Sums of squares for the gap of a 4-state chain with a matrix-product ground state

On an infinite chain with the states |0⟩, |1⟩, |2⟩, |3⟩, Ω has amplitudes ⋯A(s₁)A(s₂)⋯, where
A(0) = [[1,0], [0,0]]
A(1) = [[3,−2], [1,1]]
A(2) = [[1,0], [2,−1]]
A(3) = [[1,2], [1,0]]
In H = Σhᵢ, each h projects 2 adjacent sites on the kernel of their density matrix in Ω. Bound the bulk gap Δ.

All bounds are rounded outwards (lower ones down, upper ones up). The percentage width comes from the printed bounds, as does the percentage after “at least”, which is rounded down.

The entries of A(s₁)A(s₂) give the 2-site states that occur in Ω:
(1,1): |00⟩ + 3|01⟩ + |02⟩ + |03⟩ + 3|10⟩ + 7|11⟩ − |12⟩ + |13⟩ + |20⟩ + 3|21⟩ + |22⟩ + |23⟩ + |30⟩ + 5|31⟩ + 5|32⟩ + 3|33⟩
(1,2): −2|01⟩ + 2|03⟩ − 8|11⟩ + 2|12⟩ + 6|13⟩ − 2|21⟩ + 2|23⟩ − 2|32⟩ + 2|33⟩
(2,1): |10⟩ + 4|11⟩ + 3|12⟩ + 2|13⟩ + 2|20⟩ + 5|21⟩ + |23⟩ + |30⟩ + 3|31⟩ + |32⟩ + |33⟩
(2,2): −|11⟩ − |12⟩ + 2|13⟩ − 5|21⟩ + |22⟩ + 4|23⟩ − 2|31⟩ + 2|33⟩
They span 4 of 16 dimensions. Products of length 1 span all 2×2 matrices and 2 sites have exactly 4 zero-energy states. So on any longer stretch those differ only by their end indices, and Ω is the infinite chain's only one. The range of h is the orthogonal complement, spanned by these vectors:
|00⟩ − |02⟩
|00⟩ − |01⟩ − |10⟩ + |32⟩
|01⟩ + |02⟩ + |30⟩ − |32⟩
|00⟩ − |01⟩ − |12⟩ + |20⟩ − |22⟩ + |30⟩
|00⟩ − |10⟩ − |20⟩ + |23⟩ + |31⟩ − |33⟩
|00⟩ + |20⟩ − 2|30⟩
|01⟩ − |02⟩ + |03⟩ − |10⟩ + |20⟩ − |30⟩
|01⟩ − |02⟩ + |12⟩ − |21⟩ + |31⟩ − |33⟩
|02⟩ + |03⟩ − |13⟩ + |20⟩ − |32⟩ + |33⟩
|10⟩ + |12⟩ − |20⟩ − |22⟩ − |31⟩ + |32⟩
|00⟩ + |01⟩ + |03⟩ + |10⟩ + |12⟩ + |22⟩ − |31⟩ − |33⟩
|11⟩ + |12⟩ + |13⟩ − |20⟩ − |21⟩ − |22⟩ − |23⟩ − |30⟩

The transfer map E(X) = ΣA(s)XA(s)ᵀ is [[12,−4,−4,8], [6,2,0,−2], [6,0,2,−2], [6,−1,−1,2]] on X₁₁,X₁₂,X₂₁,X₂₂. From x(x − 2)(x − 4)(x − 12) = 0 its top eigenvalue is λ = 12, with left eigenvector L = [[2,−1], [−1,2]] and right R = [[2,1], [1,1]]. The next in modulus is 4, so the correlation length is 0.910.

One site has density matrix [[4,5,1,6], [5,20,6,7], [1,6,8,7], [6,7,7,16]]/48. A single mode Σₓe^(ikx)(Oₓ − ⟨O⟩)Ω is orthogonal to Ω, so Δ is at most its energy f/S, where f and S are the Fourier sums over all x of ⟨O₀†HOₓ⟩ and of the connected Cₓ = ⟨O₀†Oₓ⟩. The 9 best distinct bounds from the |s⟩⟨t|, with k the best multiple of π/2 or π/3 for each O:
O | ⟨O⟩ | C₀, C₁, C₂ | f | k | S | Δ ≤
|1⟩⟨0| | 5/48 | 167/2304, 55/2304, −5/2304 | 0.0572 + 0.0264 cos k | π/3 | 0.101 | 0.698
|1⟩⟨1| | 5/12 | 35/144, 0, 0 | 0.301 − 0.0286 cos k | 0 | 35/144 | 1.13
|1⟩⟨2| | 1/8 | 29/192, 11/576, 1/192 | 0.1455 + 0.01129 cos k | 0 | 49/240 | 0.768
|1⟩⟨3| | 7/48 | 719/2304, 191/2304, 17/768 | 0.2455 + 0.03316 cos k | 0 | 693/1280 | 0.515
|2⟩⟨0| | 1/48 | 191/2304, −1/2304, 1/768 | 0.1176 − 0.02902 cos k | 0 | 331/3840 | 1.03
|2⟩⟨2| | 1/6 | 5/36, −1/48, 1/216 | 0.187 − 0.0217 cos k | π | 3/16 | 1.12
|3⟩⟨0| | 1/8 | 13/192, −5/576, 7/1728 | 0.074015 − 0.028261 cos k | 0 | 91/1440 | 0.725
|3⟩⟨1| | 7/48 | 911/2304, 191/2304, 17/768 | 0.4662 + 0.06959 cos k | 0 | 0.6247 | 0.858
|3⟩⟨3| | 1/3 | 2/9, −1/48, 1/48 | 0.247 − 0.0295 cos k | 0 | 35/144 | 0.895
Optimizing a plane wave of one tensor B that replaces the A's on 1, 2, 3, 4 sites (12, 48, 192, 768 parameters, 3 s) gives Δ ≤ 0.174, 0.1700, 0.1696, 0.1695 at k = 0.

Lower bounds. Let εₘ be the least nonzero level of m consecutive terms with open ends. Terms more than 1 apart commute, so their products are ≥ 0, and ‖h‖ ≤ 1. Squaring the block and adding its translates, as Knabe did, then gives Δ ≥ (mεₘ − 1)/(m − 1), which no length below makes positive. More flexibly, a semidefinite program makes Σᵢⱼhᵢhⱼ/(m − |i − j|) − γΣhᵢ/m + Y⊗1 − 1⊗Y ≥ 0 on the block, where Y acts on the excited states of m − 1 terms, within each class of strings that they connect. Over all translates Y cancels and only distant products are missing, so H² ≥ γH and Δ ≥ γ.
m | largest matrix | εₘ ≥ | unknowns in Y | γ | seconds
2 | 64 | 0.2590 | 78 | 0.0643 | 0.06
3 | 256 | 0.2127 | 1830 | 0.1616 | 5

What mattered at m = 3. Each version of that inequality is limited by a worst block state (uncertified), whose products at distance 0, 1, … add up to about the best γ, in units of its energy. With Y = 0 it has 19, 52, 29% of its energy on successive terms, whereas Y forces equal shares.
version | products by distance | γ
Y = 0 | 1.000, −1.188, 0.029 | none
no products beyond distance 1 | 1.0000, −0.9142 | 0.0857
full | 1.000, −0.861, 0.022 | 0.1616

So 0.1616 ≤ Δ ≤ 0.1695, a width of 4.7% of the upper bound. The level ε₃ exceeds Δ by at least 25%. A ring of 7 sites has gap 0.168 (uncertified).